Bottom of the lowest band, from local energies, in a tetragonal lattice with space group P4₂bc

A particle in the infinite continuum has H = −∇² + V, where

V = 3 C₁ + 2.5 C₂ − 3 C₃
C₁ = sin 2z
C₂ = cos 2x cos z − cos 2y cos z
C₃ = sin 2x sin y − sin x sin 2y

The coordinates are the phases bᵢ·r of the cell's reciprocal basis, so ∇² = ∂x² + ∂y² + 0.75∂z², with energies in units of ħ²b₁²/2m. Reciprocal vectors G = (h, j, l) have integer entries, and |G|² = h² + j² + 0.75l². Bound the least energy E₀, which is measured from V's mean.

Bounds are rounded outwards (lower ones down, upper ones up). Percentages come from the printed numbers.

Term by term V ≥ −(3×1 + 2.5×2 + 3×2) = −14, and subdividing the cell proves V ≥ v = −8.9. To improve on E₀ ≥ −8.9, write H = (∇ + ∇S)†·(∇ + ∇S) + ε, with S real and periodic. Here ε = V + ∇²S − |∇S|² is the local energy of exp(−S). The first term is nonnegative and annihilates exp(−S), so min ε ≤ E₀ ≤ max ε (Barta).

Build S from C₁, C₂ and C₃. Each symmetrized wave C below has −∇²C = tC, so its coefficient in ∇Cᵢ·∇Cⱼ is that in CᵢCⱼ times (tᵢ + tⱼ − t)/2.

wave | t | size at most
C₁ | 3 | 1
C₂ | 4.75 | 2
C₃ | 5 | 2
C₄ = cos x cos y | 2 | 1
C₅ = cos 2z | 3 | 1
C₆ = cos 2x + cos 2y | 4 | 2
C₇ = cos 2x sin z − cos 2y sin z | 4.75 | 2
C₈ = sin 2x sin y cos z + sin x sin 2y cos z | 5.75 | 2
C₉ = cos 2x cos 2y | 8 | 1
C₁₀ = sin 2x sin y sin 2z − sin x sin 2y sin 2z | 8 | 2
C₁₁ = cos 3x cos y + cos x cos 3y | 10 | 2
C₁₂ = cos 2x sin 3z − cos 2y sin 3z | 10.75 | 2
C₁₃ = cos 2x cos 2y cos 2z | 11 | 1
C₁₄ = cos 4z | 12 | 1
C₁₅ = sin 3x sin 2y cos z + sin 2x sin 3y cos z | 13.75 | 2
C₁₆ = cos 4x + cos 4y | 16 | 2
C₁₇ = sin 4x sin y cos z + sin x sin 4y cos z | 17.75 | 2
C₁₈ = cos 3x cos 3y | 18 | 1
C₁₉ = cos 4x cos 2z + cos 4y cos 2z | 19 | 2
C₂₀ = cos 4x cos 2y + cos 2x cos 4y | 20 | 2

C₁² = 1/2 − (1/2) C₁₄, so |∇C₁|² = 3/2 + (3/2) C₁₄
C₁C₂ = (1/2) C₇ + (1/2) C₁₂, so ∇C₁·∇C₂ = (3/4) C₇ − (3/4) C₁₂
C₁C₃ = C₁₀, so ∇C₁·∇C₃ = 0
C₂² = 1/2 + (1/2) C₅ − C₉ − C₁₃ + (1/4) C₁₆ + (1/4) C₁₉, so |∇C₂|² = 19/8 + (13/8) C₅ − (3/4) C₉ + (3/4) C₁₃ − (13/16) C₁₆ − (19/16) C₁₉
C₂C₃ = (1/2) C₈ − (1/2) C₁₅ + (1/2) C₁₇, so ∇C₂·∇C₃ = C₈ + C₁₅ − 2 C₁₇
C₃² = 1/2 − (1/2) C₄ − (1/4) C₆ + (1/2) C₁₁ − (1/4) C₁₆ − (1/2) C₁₈ + (1/4) C₂₀, so |∇C₃|² = 5/2 − 2 C₄ − (3/4) C₆ + (3/4) C₁₆ + 2 C₁₈ − (5/4) C₂₀

For S = s₁C₁ + s₂C₂ + s₃C₃, ε has mean −1.5 s₁² − 2.375 s₂² − 2.5 s₃², and its terms include C₁ times 3 − 3 s₁, C₂ times 2.5 − 4.75 s₂ and C₃ times −3 − 5 s₃.

The coefficients 1, 10/19 and −0.6 would make ∇²S cancel V. Tuned for a term-by-term estimate, S = 0.24 C₁ + 0.26 C₂ − 0.27 C₃ gives
ε = −0.4292 + 2.28 C₁ + 1.265 C₂ − 1.65 C₃ + 0.1458 C₄ − 0.10985 C₅ + 0.054675 C₆ − 0.0936 C₇ + 0.1404 C₈ + 0.0507 C₉ + 0.0936 C₁₂ − 0.0507 C₁₃ − 0.0864 C₁₄ + 0.1404 C₁₅ + 0.00025 C₁₆ − 0.2808 C₁₇ − 0.1458 C₁₈ + 0.080275 C₁₉ + 0.091125 C₂₀.
The waves add up to at most 10.650 in size, so E₀ ≥ −11.08, which is no better than v.

Tuned for the true minimum, S = 0.52 C₁ + 0.3 C₂ − 0.38 C₃ gives
ε = −0.98035 + 1.44 C₁ + 1.075 C₂ − 1.1 C₃ + 0.2888 C₄ − 0.14625 C₅ + 0.1083 C₆ − 0.234 C₇ + 0.228 C₈ + 0.0675 C₉ + 0.234 C₁₂ − 0.0675 C₁₃ − 0.4056 C₁₄ + 0.228 C₁₅ − 0.035175 C₁₆ − 0.456 C₁₇ − 0.2888 C₁₈ + 0.106875 C₁₉ + 0.1805 C₂₀.
Subdivision proves −4.11 ≤ ε ≤ 3.8 everywhere.

Since min ε is concave in S, it can be maximized numerically, and then proved by subdivision. The listed waves join S in order of their terms' sizes in the last ε above. The shortfall is measured from the upper end of −2.654 ≤ E₀ ≤ −2.653, which Ritz's method and a Schur complement give in 470 fully symmetric functions (the ground state is positive, so it has that symmetry).

waves in S | rounded coefficients of C₁, C₂, C₃ | E₀ ≥ | relative shortfall | time
C₁, C₂ and C₃ | 0.51, 0.29, −0.38 | −4.11 | 55% | 0.1 s
+ C₇, C₁₇ | 0.51, 0.37, −0.42 | −3.81 | 44% | 0.4 s
+ C₈, C₁₂, C₁₅ | 0.53, 0.40, −0.44 | −3.75 | 41% | 1.0 s
+ C₄, C₆, C₁₄, C₁₈, C₂₀ | 0.69, 0.41, −0.49 | −3.19 | 20% | 0.7 s
+ C₅, C₉, C₁₀, C₁₁, C₁₃, C₁₆, C₁₉ | 0.68, 0.41, −0.48 | −3.07 | 16% | 0.8 s
+ 20 more from the previous row's ε | 0.73, 0.44, −0.49 | −2.93 | 10% | 1.9 s

Add one wave to C₁, C₂ and C₃ and optimize again, for six of the 17 others. C₈ with a rounded coefficient of 0.017 gives E₀ ≥ −4.00 (removing 7.5% of the shortfall), C₁₄ with −0.039 gives −3.87 (16%), C₁₅ with −0.014 gives −4.06 (3.4%) and C₁₇ with −0.0087 gives −3.99 (8.2%). C₇ and C₁₂ each remove little or nothing.

Second-order perturbation theory gives −3²×(1/2)/3 − 2.5²×(1/2)/4.75 − 3²×(1/2)/5 ≈ −3.058, which is provably too low, by about 15% of |E₀|.